An electron in a layer with an electric field and a Neumann wall: Temple and Lehmann bounds

In effective atomic units, H = −½ d²/dz² + 0.25z acts in the 1D continuum region 0 < z < 4, with ψ = 0 at z = 0 and ∂ψ/∂z = 0 at z = 4. The electric force is 0.25, towards the left wall. Enclose E, the lowest level.

Bounds, including intermediate ones, are rounded outwards (lower ones down, upper ones up). Gaps and percentages come from the printed numbers.

If E < ρ ≤ E₂, the second level, then (H − E)(H − ρ) ≥ 0. That gives Temple's E ≥ ⟨H⟩ − variance/(ρ − ⟨H⟩) whenever ⟨H⟩ < ρ. Since 0.25z ≥ 0, and the second level without it is at least 0.6939, E₂ ≥ 0.6939. For a higher floor, a polynomial with one node whose local energy Hψ/ψ is proved to exceed 1.262 shows that E₂ does too. Rounding down, take ρ = 1.26.

Put z = 4x and write ψ = f(x). On 0 < x < 1,
  Hf = [−f″ + 32x f]/32.
The measure is dx, and f needs f(0) = 0 and f′(1) = 0. The first three basis functions are
  f₁ = 2x − x²,  Hf₁ = 1/16 + 2x² − x³
  f₂ = 3x² − 2x³,  Hf₂ = −3/16 + (3/8)x + 3x³ − 2x⁴
  f₃ = 4x³ − 3x⁴,  Hf₃ = −(3/4)x + (9/8)x² + 4x⁴ − 3x⁵
i, j | ⟨fᵢ, fⱼ⟩ | ⟨fᵢ, Hfⱼ⟩ | ⟨Hfᵢ, Hfⱼ⟩
1, 1 | 8/15 | 49/120 | 8929/26880
1, 2 | 13/30 | 1177/3360 | 49/160
2, 2 | 13/35 | 181/560 | 25049/80640
1, 3 | 38/105 | 32/105 | 949/3360
2, 3 | 9/28 | 493/1680 | 4789/16128
3, 3 | 2/7 | 29/105 | 8303/27720

Alone, f₁ has ⟨H⟩ = 49/64 ≈ 0.7656 and variance 0.03666. Subtracting 0.03666/0.4944 ≈ 0.0742 gives E ≥ 0.6914.
The 2×2 secular equation 116480ε² − 230944ε + 104663 = 0 has roots 0.70115 and 1.2816 (rounded up), so E ≤ 0.70115. Lehmann's vector, which maximizes the Temple bound, is near
  f = 9f₁ − f₂ = 18x − 12x² + 2x³,
  Hf = 3/4 − (3/8)x + 18x² − 12x³ + 2x⁴,
with ⟨H⟩ = 3793/5008 ≈ 0.75739 and variance 0.03312. Subtracting 0.03312/0.5026 ≈ 0.06590 gives E ≥ 0.6914.
The 3×3 secular equation 33792ε³ − 155472ε² + 205676ε − 79367 = 0 has roots 0.69959, 1.2816 and 2.6198 (rounded up), so E ≤ 0.69959. Lehmann's vector is near
  f = 4f₁ + f₂ − 2f₃ = 8x − x² − 10x³ + 6x⁴,
  Hf = 1/16 + (15/8)x + (23/4)x² − x³ − 10x⁴ + 6x⁵,
with ⟨H⟩ = 7919/10816 ≈ 0.73216 and variance 0.01797. Subtracting 0.01797/0.5278 ≈ 0.03405 gives E ≥ 0.6981.

More polynomials close the gap, which is given relative to Δ = E₂ − E ≈ 0.565:
functions | Ritz upper | Temple with Ritz's vector | Lehmann lower | gap/Δ | seconds
1 | 0.766 | 0.691 | 0.691 | 0.13 | 0.002
2 | 0.7012 | 0.6611 | 0.6915 | 0.017 | 0.003
3 | 0.6996 | 0.6817 | 0.6981 | 0.0027 | 0.003
4 | 0.69841 | 0.69751 | 0.69819 | 3.9e-4 | 0.004
6 | 0.6983519 | 0.6983297 | 0.6983421 | 1.7e-5 | 0.006
8 | 0.698351513 | 0.698351479 | 0.698351500 | 2.3e-8 | 0.01

The lower bound that each floor gives, with three functions:
floor | ρ | Lehmann
potential's minimum | 0.6939 | no bound
local energy | 1.262 | 0.69827
At ρ = 1.26, raising the lower bound from 0.6981 to 0.698351500 closes 17% of the 3-function gap.

The lowest level of H + gz is concave in g, with slope ⟨z⟩. Local-energy bounds put it above 0.7004796 at g = 0.001, above 0.6962206 at g = −0.001 and below 0.6983516 at g = 0. The two chords give 2.1280 ≤ ⟨z⟩ ≤ 2.1310.